Is there a gap in a chain of 3 species with biased exchange?

Each site of an infinite chain has the states |0⟩, |1⟩, |2⟩, and H = Σhᵢ, where hᵢ acts on 2 consecutive sites as P₁ + P₂ + P₃, with orthogonal projectors on
P₁: 2|01⟩ − |10⟩
P₂: |02⟩ − 2|20⟩
P₃: 2|12⟩ − |21⟩
Bound Δ, the infimum of the positive spectrum over all finite defects and domain walls between zero-energy states.

All bounds are rounded outwards (lower ones down, upper ones up).

The moves conserve the counts N(1) and N(2). Up to period 3, the repeating patterns on which no term acts are 0, 1 and 2.

Upper bounds. H maps a finite defect in such patterns only to other shapes and positions of it, and any positive level among these is at least Δ (z is the Bloch phase per step, tried at ±1). A search of hundreds of defects for low levels gave these examples:
- …000 1 000… only hops, in steps of 1. On it 5H = 5 − 2z − 2z⁻¹. At z = 1 this is 1/5.
- …000 200112 111… reaches more than 1000 shapes. Keeping 3, 10, 40, 200, 1000 of them, always adding the narrowest neighbour (widths up to 6, 6, 6, 7, 8), and minimizing ⟨H²⟩/⟨H⟩, which ignores zero modes, gives Δ ≤ 1.67, 0.350, 0.121, 0.0557, 0.0489.

On 3 sites, h₁+h₂ splits the strings on which it acts into connected classes:
001 010 100 (and 5 more with this spectrum): [[4,−2,0], [−2,5,−2], [0,−2,1]]/5, eigenvalues 0, 3/5, 7/5
012 021 102 120 201 210: [[8,−2,−2,0,0,0], [−2,2,0,0,−2,0], [−2,0,2,−2,0,0], [0,0,−2,8,0,−2], [0,−2,0,0,8,−2], [0,0,0,−2,−2,2]]/5, characteristic polynomial x(x − 2)(25x² − 50x + 12)², eigenvalues 0, (5 − √13)/5 (×2), (5 + √13)/5 (×2), 2

Lower bounds. Let εₘ be the least nonzero level of m consecutive terms with open ends. Terms more than 1 apart commute, so their products are ≥ 0, and ‖h‖ ≤ 1. Squaring the block and adding its translates, as Knabe did, then gives Δ ≥ (mεₘ − 1)/(m − 1), which no length below makes positive. A semidefinite program also looks for a γ for which H² − γH splits into positive m-term pieces and positive distant products, so Δ ≥ γ.
m | largest matrix | εₘ ≥ | in the class of | unknowns in the program | γ | seconds
2 | 6 | 0.2788 | 012 | 3 | fails (≈ −0.44) | 0.02
3 | 12 | 0.1322 | 0012 | 33 | fails (≈ −0.10) | 0.03
4 | 30 | 0.0579 | 00112 | 279 | fails (≈ −0.067) | 0.1
5 | 90 | 0.0336 | 000112 | 2205 | fails (≈ −0.040) | 4
6 | 210 | 0.0140 | 0001112 | – | not run | 0.2

So Δ ≤ 0.0489, and none of these lower bounds is positive.